Temple's bound for H₆⁵⁺ as a piece of the square lattice

Nuclei 1–6, each of charge 1, are fixed in the xy plane at (0,0), (0,1), (1,1), (1,2), (2,1) and (3,1), in units of 2.5. An electron in ℝ³, at distances r₁, …, r₆ from them, has H = −½Δ − 1/r₁ − … − 1/r₆ in atomic units. We enclose its ground energy E from a trial function's mean ⟨H⟩ and variance σ².

Bounds are rounded outwards (lower ones down, upper ones up), and gaps come from the printed numbers. Each basis's ⟨H⟩ and Eckart's numerator are rounded up, and ρ and Eckart's denominator down.

The point group is Cs, and no two sites are equivalent. The distances, which the sums use unrounded, are
site | to 1 | to 2 | to 3 | to 4 | to 5 | to 6 | others' charge/distance, summed | ⟨H⟩ in its 1s orbital
1 | 0 | 2.5 | 3.54 | 5.59 | 5.59 | 7.91 | 1.17 | −1.66
2 | 2.5 | 0 | 2.5 | 3.54 | 5 | 7.5 | 1.42 | −1.90
3 | 3.54 | 2.5 | 0 | 2.5 | 2.5 | 5 | 1.68 | −2.15
4 | 5.59 | 3.54 | 2.5 | 0 | 3.54 | 5.59 | 1.32 | −1.81
5 | 5.59 | 5 | 2.5 | 3.54 | 0 | 2.5 | 1.46 | −1.94
6 | 7.91 | 7.5 | 5 | 5.59 | 2.5 | 0 | 1.04 | −1.53

The ground state has no node, so the group leaves it unchanged, and all trial functions below are invariant too. If ρ is at most the next level of that symmetry, then ⟨(H−E)(H−ρ)⟩ ≥ 0, so E ≥ ⟨H⟩ − σ²/(ρ − ⟨H⟩) once ⟨H⟩ < ρ. Birman–Schwinger with N Sturmian shells on each of the 6 sites and a bounded tail certifies these floors under the first three such levels:
N | lowest | second | third | time
2 | −3.60 | −3.58 | −3.57 | 30 ms
4 | −2.42 | −2.26 | −2.18 | 40 ms
6 | −2.27 | −2.03 | −1.90 | 0.1 s
8 | −2.24 | −1.97 | −1.84 | 0.5 s
10 | −2.233 | −1.956 | −1.821 | 2.3 s
So take ρ = −1.96.

As a first trial function u, add up
e^(−r₁²);
3e^(−r₂²);
3e^(−0.12r₃²) + 10e^(−r₃²);
3e^(−r₄²);
4e^(−r₅²).
With T = −½Δ and V = T − H, normalized u has ⟨T⟩ = 0.491, ⟨V⟩ = 2.640, ‖Tu‖² = 0.908, 2⟨Tu,Vu⟩ = 3.768 and ⟨V²⟩ = 7.956. So ⟨H⟩ is in [−2.149, −2.148] and σ² = ‖Hu‖² − ⟨H⟩² ≈ 0.908 − 3.768 + 7.956 − 4.615, from unrounded integrals, is at most 0.481, which gives E ≥ −2.149 − 0.481/0.188 ≥ −4.71.

Now give each site Gaussians with exponents 0.025×2.5ʲ, j = 0–31 for s, 1–10 for p, 1–6 for d and 2–4 for f, and keep their combinations of that symmetry; the interval integrals take 17 s. Temple uses the Ritz vector, and Lehmann's bound is Temple's maximized over the basis, which grows in j or in angular momentum, whichever gives the smaller σ². The split is the percentage of σ² within 0.12 of a site, from 0.12 to 1.2, and beyond 1.2 (uncertified).
basis | size | ⟨H⟩ | σ² ≤ | split | Temple | Lehmann | its gap/(−E)
s, j≤3 | 24 | −2.165 | 0.355 | 38/53/9 | −3.90 | −3.76 | 72%
s, j≤6 | 42 | −2.213 | 0.237 | 81/15/4 | −3.15 | −3.01 | 36%
s, j≤10 | 66 | −2.215 | 0.0624 | 70/16/14 | −2.46 | −2.44 | 10%
s, j≤15 | 96 | −2.2155 | 0.0235 | 20/42/38 | −2.308 | −2.295 | 3.6%
sp, j≤15 | 216 | −2.2244 | 0.00721 | 61/19/20 | −2.252 | −2.251 | 1.2%
sp, j≤20 | 246 | −2.2244 | 0.00328 | 15/41/44 | −2.237 | −2.236 | 0.52%
spd, j≤20 | 354 | −2.22518 | 0.000574 | 78/11/11 | −2.2274 | −2.2273 | 0.095%
spd, j≤25 | 384 | −2.225187 | 0.000176 | 29/35/36 | −2.22586 | −2.22576 | 0.026%
spdf, j≤25 | 456 | −2.225202 | 8.18×10⁻⁵ | 62/19/19 | −2.22552 | −2.22546 | 0.012%
spdf, j≤31 | 492 | −2.2252023 | 3.91×10⁻⁵ | 20/39/41 | −2.225350 | −2.225302 | 0.0045%
In the last row Temple's bound is 3.91×10⁻⁵/0.265 ≈ 0.00015 under ⟨H⟩, and beats the Sturmian floor −2.233.

Raising the top exponent from 6.1 to 238 divides σ² by 3.8 and lifts Temple's bound by 0.69, while the unrounded ⟨H⟩ moves by 0.002. A missing cusp costs variance in proportion to (charge × ψ)² at the site. The best ψ has |ψ| = 0.056 at {1}, |ψ| = 0.19 at {2}, |ψ| = 0.52 at {3}, |ψ| = 0.17 at {4}, |ψ| = 0.19 at {5} and |ψ| = 0.020 at {6}, which, counting every site, predicts shares of 1%, 10%, 72%, 8%, 9% and <1% (rounded to total 100%); within 0.12 of the sites, the row s, j≤6 has 1%, 10%, 72%, 7%, 10% and <1% (rounded to total 100%).

Leaving out some of the 492 functions moves the two unrounded bounds as follows:
left out | ⟨H⟩ rises by | Lehmann falls by
j>10 | 6.6×10⁻⁶ | 0.15
exponents up to 0.0625 | 4.8×10⁻⁷ | 3.5×10⁻⁶
p | 0.00074 | 0.013
d | 0.00058 | 0.0070
f | 1.5×10⁻⁵ | 0.00029
those on {1} | 0.00054 | 0.0014
those on {2} | 0.0053 | 0.0056
those on {3} | 0.042 | 0.49
those on {4} | 0.0045 | 0.022
those on {5} | 0.0050 | 0.0047
those on {6} | 6.1×10⁻⁵ | 0.00034

The second level's floor from N = 4, −2.26, is under E itself and can't serve as ρ. With ρ = −2.03 from N = 6, Temple's last gap would be 0.00020 in place of 0.00015. Lehmann's method with two levels under ρ = −1.83 gives E ≥ −2.225269. Its floor for the second level of this symmetry, with the second Ritz value, puts that level in [−1.94336, −1.94318], which is [0.28184, 0.28209] above E. By Eckart's inequality, at most (⟨H⟩ − E)/(ρ − E) ≤ 6.7×10⁻⁵/0.265 ≤ 0.00026 of the last Ritz vector's squared norm lies outside the true state. Altogether −2.225269 ≤ E ≤ −2.2252023.